Closed-form bounds for a 16-site piece of the square lattice in the Hubbard model

The sites, with one orbital each, lie on a square grid:

 1   2   3   4       5   6
 7   8   9  10  11  12  13
14  15          16

The 20 nearest-neighbour bonds are 1–2–3–4, 5–6, 7–8–…–13, 14–15, 1–7, 2–8, 3–9, 4–10, 5–12, 6–13, 7–14, 8–15 and 11–16. The Hamiltonian is H = −t Σ hᵢⱼ + U Σ nᵢ↑nᵢ↓, where hᵢⱼ = Σσ (c†ᵢσ cⱼσ + h.c.) hops along a bond. Here t = 1 and U = 1, so energies are in units of t.

We bracket E₀, the lowest energy of this finite lattice model with 16 electrons, from the bond graph and its spectrum. Working figures are rounded, while bounds come from interval arithmetic.

Bounds are rounded outwards (lower ones down, upper ones up), and working figures to the nearest. Gaps and percentages come from the printed bounds, and a percentage after “at least” is rounded down.

The graph is bipartite, with the eight sites 1, 3, 6, 8, 10, 12, 14 and 16 on one sublattice and eight on the other, so by Lieb's theorem the ground state has spin 0. Its adjacency matrix A has two zero eigenvalues, and the others are ±x, where y = x² solves y⁷ − 20y⁶ + 146y⁵ − 486y⁴ + 753y³ − 505y² + 118y − 6 = 0. So x = 2.8179, 2.2771, 1.9265, 1.3399, 0.9872, 0.5684 and 0.2635. Dropping the repulsion gives E₀ ≥ −2Σx ≥ −20.362.

At half filling the repulsion equals 0.5Σ(nᵢ − 1)². Give each site all of its repulsion and half of each hop. Its d neighbours act as one orbital with hopping √d/2, so that star's lowest energy is 0.25 − √(0.0625 + d). With one of degree 1, seven of degree 2, seven of degree 3 and one of degree 4, E₀ ≥ −0.7808 − 7×1.1862 − 7×1.5000 − 1.7656 = −21.3498, which is below −2Σx.

Langer and Mattis's bound splits H − 4 by spin, into two copies of Tσ + 0.25Σsᵢ(nᵢσ − ½), where Tσ is one spin's hopping and sᵢ = 2nᵢ,−σ − 1 = ±1 is conserved. With s the diagonal matrix of those signs, each is at least −½tr√(A² + 0.0625 − 0.25(As + sA)). Changing sign on one sublattice reverses only the last term, so by concavity it can be dropped:
E₀ ≥ 4 − tr√(A² + 0.0625) ≈ 4 − 2(2.8290 + 2.2908 + 1.9427 + 1.3630 + 1.0184 + 0.6209 + 0.3632) − 2×0.25 = −17.3560, and the certified bound is E₀ ≥ −17.357.

For upper bounds, let the two spins fill the negative levels of −A with opposite staggered potentials ±Δ. At Δ = 0.1, with ω = √(x² + Δ²), each eigenvalue ±x contributes −x²/ω to the hopping energy and Δ/ω to the total staggered moment.

x | eigenvalues | ω | x²/ω | Δ/ω
2.8179 | 2 | 2.8197 | 2.8161 | 0.0355
2.2771 | 2 | 2.2793 | 2.2749 | 0.0439
1.9265 | 2 | 1.9291 | 1.9239 | 0.0518
1.3399 | 2 | 1.3436 | 1.3362 | 0.0744
0.9872 | 2 | 0.9923 | 0.9821 | 0.1008
0.5684 | 2 | 0.5771 | 0.5598 | 0.1733
0.2635 | 2 | 0.2818 | 0.2464 | 0.3549
0.0000 | 2 | 0.1000 | 0.0000 | 1.0000

The hopping energy is −20.2788, and the moment per site is m = 0.22933. Each site's double occupancy is (1 − mᵢ²)/4, and uneven moments only lower the total, so this spin-density wave's repulsion is at most 4(1 − m²) ≈ 3.7896, and E₀ ≤ −16.489. A self-consistent unrestricted determinant reaches −16.608, with |n↑ − n↓| = 0.57 (5, 13), 0.44 (6, 16), 0.39 (12), 0.08 (11), 0.05 (2, 7, 9, 10, 15), 0.04 (3) and 0.02 (1, 4, 8, 14) on the sites in brackets.

A product of singlets puts the two-electron ground state on 1–2, 3–9, 4–10, 5–12, 6–13, 7–14, 8–15 and 11–16 (0.5 − √4.25 = −1.5616 each). The other 12 bonds average to zero, so E₀ ≤ −12.492.

With the unrestricted determinant, −17.357 ≤ E₀ ≤ −16.608, a gap of 4.5% of that state's binding energy from separate sites. A matrix-product state of bond dimension 200 reaches −16.882, so at least 36% of that gap is on the upper side. Redoing the closed-form constructions at other U gives:

U | E₀ ≥ | ≤ spin-density wave | ≤ product of singlets | gap to the best of these
0.5 | −18.743 | −18.403 | −14.124 | 1.8%
2 | −15.086 | −13.085 | −9.888 | 15%
4 | −11.819 | −8.594 | −6.627 | 38%
8 | −7.995 | −4.789 | −3.777 | 67%
16 | −4.646 | −2.472 | −1.969 | 88%